Ground-state positivity for a compass model on a strip of three triangles

Each site has a spin ½ with Pauli matrices X, Y, Z, and a string is a product of these. Without a trial state, bound ⟨O⟩ from below in every ground state, for
  (a) H = −X₁X₂ − Z₁Z₃ − Z₂Z₃ − X₂X₄ − Y₃Y₄ − X₃X₅ − Z₄Z₅
    O = X₁X₂
  (b) H = −Z₁Z₂ − X₁X₃ − Y₂Y₃ − X₂X₄ − Z₃Z₄ − Z₃Z₅ − X₄X₅
    O = X₁X₃

Lower bounds are rounded down. Percentages come from the rounded numbers as printed.

(a) No operator A can lower a ground state's energy E₀, so ⟨A†[H, A]⟩ = ⟨A†(H − E₀)A⟩ ≥ 0. Write Re for the Hermitian part. Squares have nonnegative means in any state. Take
  A₁ = 2Z₁ − iY₁X₂
    [H, A₁] = 4iY₁X₂ − 2Z₁ + 2X₁X₂Z₃ − 2Y₁Y₂Z₃
    Re(A₁†[H, A₁]) = −8 + 10X₁X₂ + 2Z₁Z₃ + 2Z₂Z₃
  A₂ = 9Y₁ + 4iZ₁X₂ − 4iX₁Z₃ − 4Y₁Z₂Z₃
    A₂†A₂ = 129 − 72X₁X₂ − 72Z₁Z₃ − 72Z₂Z₃ + 32Z₁Z₂
Let W = 36Re(A₁†[H, A₁]) + A₂†A₂, and compare it with O term by term:
operator | coefficient in W | in 288·O
X₁X₂ | 36·10 − 72 = 288 | 288
Z₁Z₃ | 36·2 − 72 = 0 | 0
Z₂Z₃ | 36·2 − 72 = 0 | 0
Z₁Z₂ | 32 | 0
1 | 36·(−8) + 129 = −159 | 0
So 288·O = W + 159 − 32Z₁Z₂. As ⟨W⟩ ≥ 0 and no string's mean exceeds 1 in size, ⟨O⟩ ≥ (159 − 32)/288 = 127/288 ≥ 0.4409.

Numerically (uncertified) the least mean is 0.693, of which the bound proves 64%.

(b) Take
  A₁ = 3Z₁ − iY₁X₃
    [H, A₁] = 2X₁Z₂X₃ + 6iY₁X₃ − 2Z₁ + 2Y₁Y₂Z₃ − 2Y₁Y₃Z₄ − 2Y₁Y₃Z₅
    Re(A₁†[H, A₁]) = −12 + 2Z₁Z₂ + 20X₁X₃ + 2Y₂Y₃ + 2Z₃Z₄ + 2Z₃Z₅
  A₂ = 4Y₁ + iZ₁X₃ − iX₁Z₂ − Y₁Y₂Y₃ − Y₁Z₃Z₄ − Y₁Z₃Z₅
    A₂†A₂ = 21 − 8X₁X₃ − 8Z₁Z₂ − 8Y₂Y₃ − 8Z₃Z₄ − 8Z₃Z₅ + 2Z₁Z₂Z₃Z₄ + 2Z₁Z₂Z₃Z₅ + 2Z₄Z₅
Let W = 4Re(A₁†[H, A₁]) + A₂†A₂:
operator | in W | in 72·O
X₁X₃ | 4·20 − 8 = 72 | 72
Z₁Z₂ | 4·2 − 8 = 0 | 0
Y₂Y₃ | 4·2 − 8 = 0 | 0
Z₃Z₄ | 4·2 − 8 = 0 | 0
Z₃Z₅ | 4·2 − 8 = 0 | 0
Z₁Z₂Z₃Z₄ | 2 | 0
Z₁Z₂Z₃Z₅ | 2 | 0
Z₄Z₅ | 2 | 0
1 | 4·(−12) + 21 = −27 | 0
So 72·O = W + 27 − 2Z₁Z₂Z₃Z₄ − 2Z₁Z₂Z₃Z₅ − 2Z₄Z₅. Thus ⟨O⟩ ≥ (27 − 2 − 2 − 2)/72 = 7/24 ≥ 0.2916.

Numerically the least mean is 0.562, of which the bound proves 52%.